A Delsarte–Yudin test of a cyclic code of length 21 and dimension 10 over GF(2) as a ground state of 1/(r² + 2) on S²⁰

N = 1024 classical particles lie on the unit sphere in ℝ²¹, and r is the chord between two. The energy E sums 1/(r² + 2) over all 523776 pairs, and E₀ is its minimum. The candidate is the sequences of length 21 over GF(2) that obey the linear recurrence with characteristic polynomial z¹⁰ + z⁸ + z⁶ + z⁴ + z³ + 1, with each symbol replaced by ±1 and the whole vector normalized.

Bounds are rounded outwards (lower ones down, upper ones up). Unlike other decimals, differences from a bound (also as percentages) use its printed value, and shares of the slack are rounded so that they add up.

Words that differ in w places have the inner product 1 − (2/21)w. The code is linear, and listing it gives each word's partners as 21 at w = 5, 210 at w = 8, 280 at w = 9, 280 at w = 12, 210 at w = 13, 21 at w = 16, 1 at w = 21.

With t = x·y = 1 − r²/2, a pair has f(t) = 1/(4 − 2t). The zonal polynomials of S²⁰ are P₁ = t, P₂ = (21t² − 1)/20, P₃ = (23t³ − 3t)/20, P₄ = (575t⁴ − 138t² + 3)/440, P₅ = (135t⁵ − 50t³ + 3t)/88, P₆ = (1305t⁶ − 675t⁴ + 75t² − 1)/704, … Decimals are calculated from unrounded values, and then rounded.
t | partners n | f | P₂ | P₃ | P₄ | P₅
−1 | 1 | 1/6 | 1 | −1 | 1 | −1
−11/21 | 21 | 21/106 | 5/21 | −803/9261 | 40955/2139291 | 1501/453789
−5/21 | 210 | 21/94 | 1/105 | 187/9261 | −0.0067620 | −8095/4991679
−1/7 | 280 | 7/30 | −1/35 | 31/1715 | 127/132055 | −611/184877
1/7 | 280 | 7/26 | −1/35 | −31/1715 | 127/132055 | 611/184877
5/21 | 210 | 21/74 | 1/105 | −187/9261 | −0.0067620 | 8095/4991679
11/21 | 21 | 21/62 | 5/21 | 803/9261 | 40955/2139291 | −1501/453789
So E/N = ½ Σ n f = 129.333692. The candidate's structure factors S_k = 1 + Σ n P_k are S₁ = 0, S₂ = 0, S₃ = 0, S₄ = 51200/101871, S₅ = 0, S₆ = 2.7395, so it's a 3-design. Any configuration's S_k are sums of squares, and for h = Σ c_k P_k,
2E/N = 1024c₀ − h(1) + Σ n (f − h) + Σ_(k≥1) c_k S_k.
A bound needs h ≤ f and c₁, c₂, … ≥ 0.

In an ideal 5-design, the 1023 partners would have Σt = −1, Σt² = 1003/21, Σt³ = −1, Σt⁴ = 863/161, Σt⁵ = −1. Gauss quadrature puts them at the roots of 8878t³ + 2415t² − 948t − 105, that is at −0.4507, −0.0956, 0.2743, with weights 81.95, 600.65, 340.4. Let h touch f nearby. The divided differences of f at −1/2, −1/2, 0, 0, 1/4, 1/4 are
order 0: 1/5, 1/5, 1/4, 1/4, 2/7, 2/7
order 1: 2/25, 1/10, 1/8, 1/7, 8/49
order 2: 1/25, 1/20, 1/14, 4/49
order 3: 1/50, 1/35, 2/49
order 4: 2/175, 4/245
order 5: 8/1225
Newton's products expand as
t + 1/2 = 1/2 + P₁
(t + 1/2)² = 25/84 + P₁ + (20/21) P₂
(t + 1/2)²t = 1/21 + (35/92) P₁ + (20/21) P₂ + (20/23) P₃
(t + 1/2)²t² = 5/276 + (3/23) P₁ + (7/15) P₂ + (20/23) P₃ + (88/115) P₄
(t + 1/2)²t²(t − 1/4) = 13/7728 + (3/115) P₁ + (47/420) P₂ + (200/621) P₃ + (66/115) P₄ + (88/135) P₅
So h = 199651/788900 + 0.129269743 P₁ + (542/8575) P₂ + (4478/152145) P₃ + (352/28175) P₄ + (704/165375) P₅. The slack f − h = (8/1225)(t + 1/2)²t²(t − 1/4)²/(2 − t) is nonnegative on [−1, 1). Hence E₀/N ≥ (1024c₀ − h(1))/2 = (1024 × 199651/788900 − 4819/9800)/2, and
129.32861 ≤ E₀/N ≤ 129.33370.

These bounds differ by 0.00509, which is 4.4% of the 0.116 saved over random positions. Of the slack, 8.4% comes from t = −1, 0.1% from t = −11/21, 5.6% from t = −5/21, 3.4% from t = −1/7, 0.9% from t = 1/7, under 0.1% from t = 5/21, 19.7% from t = 11/21 and 61.9% from S₄.

Lower degrees give 127.8 (degree 1, contacts at −0.001), 128.83 (degree 2, contacts at −1, 0.046), 129.306 (degree 3, contacts at −0.226, 0.206) and 129.323 (degree 4, contacts at −1, −0.185, 0.235).